Moment hierarchy for the spin-1/2 XXZ model on the stacked prismatic pentagonal lattice, J = (1, 1, 1, 1, 1), Δ = 0.5

Spins 1/2 with Pauli matrices X, Y, Z sit on the infinite stacked prismatic pentagonal lattice (identical layers directly above each other). Its 3D cell has three sites (A, B1, B2), and B2(−1,0,0) is B2 shifted by (−1,0,0) cells. Each cell's eight bonds form five symmetry classes:
class 1, J₁ = 1: B1–B2, B1–B2(−1,0,0) (in a layer, making chains)
class 2, J₂ = 1: A–B1, A–B2(0,−1,0) (in a layer, making three-site paths)
class 3, J₃ = 1: A–A(1,0,0) (in a layer, making chains)
class 4, J₄ = 1: B1–B1(0,0,1), B2–B2(0,0,1) (between layers, making chains)
class 5, J₅ = 1: A–A(0,0,1) (between layers, making chains)
H = Σ J (XᵢXⱼ + YᵢYⱼ + Δ ZᵢZⱼ) counts each bond once, with Δ = 0.5. Bound the ground-state energy per site, e.

Bounds and proved ranges are rounded outwards (lower ends down, upper ends up). Gaps and percentages come from the printed numbers.

Let t₁, t₂, t₃, t₄, t₅ be the means of ⟨XX + YY⟩ over each class and z₁, z₂, z₃, z₄, z₅ those of ⟨ZZ⟩ over each class. Then e = (2/3)t₁ + (2/3)t₂ + (1/3)t₃ + (2/3)t₄ + (1/3)t₅ + (1/3)z₁ + (1/3)z₂ + (1/6)z₃ + (1/3)z₄ + (1/6)z₅. Averaged over spin rotations about z, a bond has ⟨XX⟩ = ⟨YY⟩ = t/2. One bond splits into blocks with ZZ = −1 and 1, with levels −2.5, 1.5, 0.5. Term by term, e ≥ −(8/3) × 2.5 > −6.6667.

Any state bounds e from above. These repeat a unit along the given cell vectors, perhaps with commuting or disjoint gates on top, so that interval arithmetic can evaluate them on the infinite lattice.
optimized unit | repeated by | e ≤
twelve unentangled spins | (2,0,0) (1,−1,1) (0,0,2) | −2.2761
twelve spins with 32 commuting gates exp(−iθSᶻSᶻ), one a bond, in local axes | (2,0,0) (1,−1,1) (0,0,2) | −2.5869
one 12-site cluster | (2,0,0) (1,−1,1) (0,0,2) | −2.4665
one 12-site cluster joined by three 4-site gates | (2,0,0) (1,−1,1) (0,0,2) | −2.5732

The matrix ⟨P†Q⟩ over any list of operators is positive semidefinite in every state. A ground state averaged over symmetries keeps its energy, so entries can be equated under translations and 8 point operations, and many vanish or coincide by spin symmetries and time reversal. Optimizing over the remaining entries, or moments, is a semidefinite program, whose dual certificate is verified in interval arithmetic. Lists are centred on A and B1, with 1 included, and reach is the sum of an operator's sites' distances from the centre, in bonds. For example, with A, B1, A(1,0,0), A(0,0,1) as sites 0 to 3, the matrix's real part includes
P \ Q | X₀ | X₁ | X₂ | iZ₀Y₂ | iZ₀Y₃
X₀ | 1 | (1/2)t₂ | (1/2)t₃ | (1/2)t₃ | (1/2)t₅
X₁ | (1/2)t₂ | 1 | ⟨X₁X₂⟩ | 0 | 0
X₂ | (1/2)t₃ | ⟨X₁X₂⟩ | 1 | −z₃ | 0
iZ₀Y₂ | (1/2)t₃ | 0 | −z₃ | 1 | ⟨Y₂Y₃⟩
iZ₀Y₃ | (1/2)t₅ | 0 | 0 | ⟨Y₂Y₃⟩ | 1

rung | operators added (how many at each centre) | moments | e ≥ | relative gap to −2.5869 | seconds
1 | X, Y, Z to reach 1 (21+18); H's own bond strings to reach 1 (18+15) | 30 | −3.5044 | 35% | <0.1
2 | X, Y, Z to reach 2 (81+63) | 118 | −3.4294 | 33% | <0.1
3 | other Pauli strings on bonds to reach 1 (36+30) | 118 | −2.9835 | 15% | <0.1
4 | products of spins two steps apart to reach 2 (315+225) | 1201 | −2.9192 | 13% | 0.9
5 | three-spin products to reach 2 (405+270) | 1201 | −2.8992 | 12% | 1
6 | other Pauli strings on bonds to reach 4 (228+174); products of spins two steps apart to reach 3 (387+279) | 3662 | −2.8324 | 9.5% | 10
Three-spin products live on connected triples.

Starting from rung 5's −2.8992, each group of operators is either dropped or extended by one shell, and the extensions' gains were used to choose rung 6:
operators | e ≥ if dropped | next reach (how many) | moments | e ≥ if extended
X, Y, Z | −2.8992 | not run | – | –
H's own bond strings | −2.8992 | 3 (102+78) | 2492 | −2.8944
other Pauli strings on bonds | −2.8992 | 3 (204+156) | 2680 | −2.8525
products of spins two steps apart | −2.9687 | 3 (387+279) | 1815 | −2.8777
three-spin products | −2.9192 | not run | – | –
Dropping products of spins two steps apart costs most, 0.0695 or 22% of that rung's gap. Of the extensions that were run, that of other Pauli strings on bonds gains most, 0.0467 or 15% of that rung's gap. Adding other Pauli strings on bonds gained 0.4459 at first, but none of that is lost by dropping them now.

Rung 6 raises the −6.6667 found by hand to −2.8324, with a separate certificate that isn't printed. So −2.8324 ≤ e ≤ −2.5869, which is 0.3108 to 0.5563 below the unentangled state's −2.2761. Diagonalizing 15 sites with periods (2,0,−1) (1,0,2) (0,1,1) gives an uncertified −2.3950, which the upper bound rules out for the infinite lattice. Minimizing and maximizing a mean under rung 5 and e ≤ −2.5869 bounds it too.
symmetry-averaged mean | rung 6, uncertified | best trial state | proved range
t₁ | −0.910 | −0.891 | −1.317 to −0.101
t₂ | −0.832 | −0.713 | −1.368 to −0.038
t₃ | −0.790 | −0.716 | not run
t₄ | −1.115 | −1.072 | not run
t₅ | −1.086 | −1.067 | not run
z₁ | −0.222 | −0.161 | not run
z₂ | −0.201 | −0.131 | not run
z₃ | −0.189 | −0.126 | not run
z₄ | −0.266 | −0.185 | not run
z₅ | −0.248 | −0.170 | −0.809 to 0.393
XX on A–B1(0,0,1) (2 steps) | 0.342 | not run | −0.066 to 0.554
XX on A–A(1,0,1) (2 steps) | 0.328 | not run | −0.414 to 0.576
XX on A–B2(0,0,1) (3 steps) | −0.187 | not run | −0.524 to 0.288
XX on A–B1(1,0,1) (3 steps) | −0.079 | not run | not run
XX on A–B2(0,0,2) (4 steps) | 0.251 | not run | not run

At other values of Δ, rung 5 and a state with commuting gates, its repeating unit and angles chosen afresh for each row, give these bounds, beside some of the rung's uncertified means:
Δ | e ≥ | e ≤ | relative gap | z₁ | z₂ | z₃ | z₄ | z₅ | XX on A–B1(0,0,1)
−0.1 | −2.5896 | −2.3814 | 8.7% | −0.15 | −0.13 | −0.12 | −0.19 | −0.17 | 0.40
0.1 | −2.6786 | −2.4392 | 9.8% | −0.18 | −0.16 | −0.14 | −0.22 | −0.19 | 0.38
0.3 | −2.7812 | −2.5081 | 11% | −0.20 | −0.18 | −0.17 | −0.24 | −0.21 | 0.37
0.7 | −3.0375 | −2.6744 | 14% | −0.28 | −0.26 | −0.24 | −0.32 | −0.29 | 0.32
0.9 | −3.2057 | −2.7697 | 16% | −0.35 | −0.32 | −0.30 | −0.40 | −0.37 | 0.28
1.3 | −3.7033 | −3.2402 | 14% | −0.54 | −0.49 | −0.45 | −0.65 | −0.62 | 0.17